Proving the ground-state spin of the complete graph on 8 sites as the repulsion varies

The eight sites have one orbital each, and the 28 bonds are 1–2–…–8, 1–3, 1–4, 1–5, 1–6, 1–7, 1–8, 2–4, 2–5, 2–6, 2–7, 2–8, 3–5, 3–6, 3–7, 3–8, 4–6, 4–7, 4–8, 5–7, 5–8 and 6–8. The Hamiltonian is H = −t Σ hᵢⱼ + Σ εᵢnᵢ + U Σ nᵢ↑nᵢ↓, where hᵢⱼ = Σσ (c†ᵢσ cⱼσ + h.c.) hops along a bond. Here t = 1, so energies are in units of t. The site energy εᵢ is −2 on site 3, and 0 elsewhere.

E(S) is the finite model's lowest energy with nine electrons and total spin S. Which spin is lowest at each point of 1.5 ≤ U ≤ 4?

Lower bounds are rounded down, intervals where the spin is proved are rounded inwards, and those that contain a crossing outwards. Percentages come from the printed intervals.

The one-electron levels are −7.317, −0.683 and 1 (six times), so nine free electrons leave an open shell, with five in the six orbitals at 1. Values on a grid prove nothing in between, but each E is a minimum of functions linear in U, and so is concave. It therefore lies above the chord through any two lower bounds, between their points, and below the straight line ⟨H(U)⟩ of any one trial state, whose slope is that state's number of doubly occupied sites. The lower bounds below come from verified Cholesky factorizations (the numbers of multiplets are 2352 for S = 1/2 and eight for S = 7/2; 11 s in all), and the lines from the lowest state at each point, rounded upwards.

U | E(1/2) ≥ | line above E(1/2) | E(7/2) ≥ | line above E(7/2) | other spins ≥
1.5 | −8.4167 | −10.8074 + 1.594U | −7.8167 | −9.3166 + 1.0001U | −8.3796
1.98 | −7.6697 | −10.6785 + 1.5197U | −7.3367 | −9.3166 + 1.0001U | −7.6253
2.5 | −6.8987 | −10.5161 + 1.447U | −6.8167 | −9.3166 + 1.0001U | −6.8643
2.7 | −6.6119 | −10.4498 + 1.4215U | −6.6167 | −9.3166 + 1.0001U | −6.5867
4 | −4.8554 | −10.0176 + 1.2906U | −5.3167 | −9.3166 + 1.0001U | −5.0921

The lines above E(1/2) from U = 1.98 and 2.5 meet at U ≈ 2.23384, at a height of −7.2837. The nearest rival chord, under the other spins, is at −7.2538 there and clears both ends too, so S = 1/2 on that whole interval. Between U = 2.5 and 2.7, the chord under E(7/2) minus the line −10.5161 + 1.447U above E(1/2) goes from 0.0819 to −0.0075, which gives S = 1/2 from 2.5 up to 2.683. Between U = 2.7 and 2.5, the chord under E(1/2) minus the line −9.3166 + 1.0001U above E(7/2) goes from 0.00443 to −0.08235, which gives S = 7/2 from 2.7 down to 2.6898. The points were chosen one at a time, each near the middle of a long stretch that was still open. Using every interval's chords and the lines from its two ends, they decide this much:

point added | proved | share of the range left open
1.5 and 4 | S = 1/2 on (1.5, 1.63); S = 7/2 on (3.29, 4) | 66%
2.5 | S = 1/2 on (1.5, 1.96) and (2, 2.62); S = 7/2 on (2.77, 4) | 7.6%
2.7 | S = 1/2 on (1.5, 1.967) and (1.998, 2.688); S = 7/2 on (2.69, 4) | 1.3%
1.98 | S = 1/2 on (1.5, 2.6882); S = 7/2 on (2.6898, 4) | 0.064%

The doublet and the octet cross somewhere in 2.6882 ≤ U ≤ 2.6898. At U = 2.7 their lines' slopes are 1.4215 and 1.0001, so raising U favours the octet.